A conformal image of the disc, of degree 5

The region is the image of |z| < 1 under f = z + 3z²/8 + z³/6 + z⁴/8 + z⁵/20. Bound the lowest eigenvalue λ of the continuum −∇² with a hard wall.

Bounds are rounded outwards (lower ones down, upper ones up). Gaps and percentages come from the printed bounds.

Here f′ = 1 + 3z/4 + z²/2 + z³/2 + z⁴/4. As (1 − z)f′ = 1 − z/4 − z²/4 − z⁴/4 − z⁵/4 has a positive real part, f is close-to-convex and so one-to-one (Kaplan). Pulled back to the disc, with z = r exp(iθ), the problem is −∇²ψ = λ|f′|²ψ. The area is π(1 + 9/32 + 1/12 + 1/16 + 1/80) ≤ 1.43959π, so with j = 2.4048255…, Faber–Krahn gives λ ≥ j²/1.43959 ≥ 4.017. The trial state 1 − r² gives λ ≤ 1/(1/6 + 3/128 + 1/240 + 1/480 + 1/3360) ≤ 5.086. The torsion function solves −∇²w₁ = |f′|² term by term:

source | term of w₁ | ∫source×w₁/π
1 | (1 − r²)/4 | 151/960
9r²/16 | 9(1 − r⁴)/256 | 0.03041
r⁴/4 | (1 − r⁶)/144 | 0.00689
r⁶/4 | (1 − r⁸)/256 | 0.00419
r⁸/16 | (1 − r¹⁰)/1600 | 0.00070
3r/2 × cos θ | 3(r − r³)/16 × cos θ | 83/2560
3r³/4 × cos θ | (r − r⁵)/32 × cos θ | 0.00830
r⁵/2 × cos θ | (r − r⁷)/96 × cos θ | 0.00337
r⁷/4 × cos θ | (r − r⁹)/320 × cos θ | 0.00114
r² × cos 2θ | (r² − r⁴)/12 × cos 2θ | 31/5760
3r⁴/4 × cos 2θ | 3(r² − r⁶)/128 × cos 2θ | 0.00246
r⁶/4 × cos 2θ | (r² − r⁸)/240 × cos 2θ | 0.00055
r³ × cos 3θ | (r³ − r⁵)/16 × cos 3θ | 1/512
3r⁵/8 × cos 3θ | 3(r³ − r⁷)/320 × cos 3θ | 0.00049
r⁴/2 × cos 4θ | (r⁴ − r⁶)/40 × cos 4θ | 1/4800

The last column adds up to m₁ ≤ 0.25576. The disc with the same torsional rigidity πm₁ has a lower level (Kohler-Jobin), so λ ≥ j²/√(8m₁) ≥ 4.0430. Iterate −∇²wₙ₊₁ = |f′|²wₙ exactly, with mₙ = ∫|f′|²wₙ/π and m₀ = area/π. Then wₙ has the energy m₂ₙ₋₁/m₂ₙ, an upper bound, and the variance m₂ₙ₋₂/m₂ₙ − (m₂ₙ₋₁/m₂ₙ)². From below, Payne–Rayner's (∫ψ)² ≥ (4π/λ)∫ψ² gives λ²ⁿ⁺¹ ≥ 4/m₂ₙ, and Temple can use λ₂ ≥ 8.03, twice Faber–Krahn's bound (Krahn–Szegő).

n | m₂ₙ₋₁ | m₂ₙ | variance | Payne–Rayner | Temple | upper | Temple's gap/upper | time so far
1 | 0.2557596 | 0.06073040 | 5.97 | 4.0384 | 2.648 | 4.212 | 37% | 3 ms
2 | 0.01487957 | 0.003664257 | 0.084 | 4.0514 | 4.039 | 4.061 | 0.54% | 10 ms
3 | 0.0009031968 | 0.0002226663 | 0.0029 | 4.0529 | 4.05555 | 4.05628 | 0.018% | 50 ms

The best mixtures of the first two, three and four iterates put λ in [4.046, 4.057], [4.056085, 4.056113] and [4.056110, 4.056111]. Against the last upper bound, Faber–Krahn is 0.96% too low, and Kohler-Jobin 0.32%.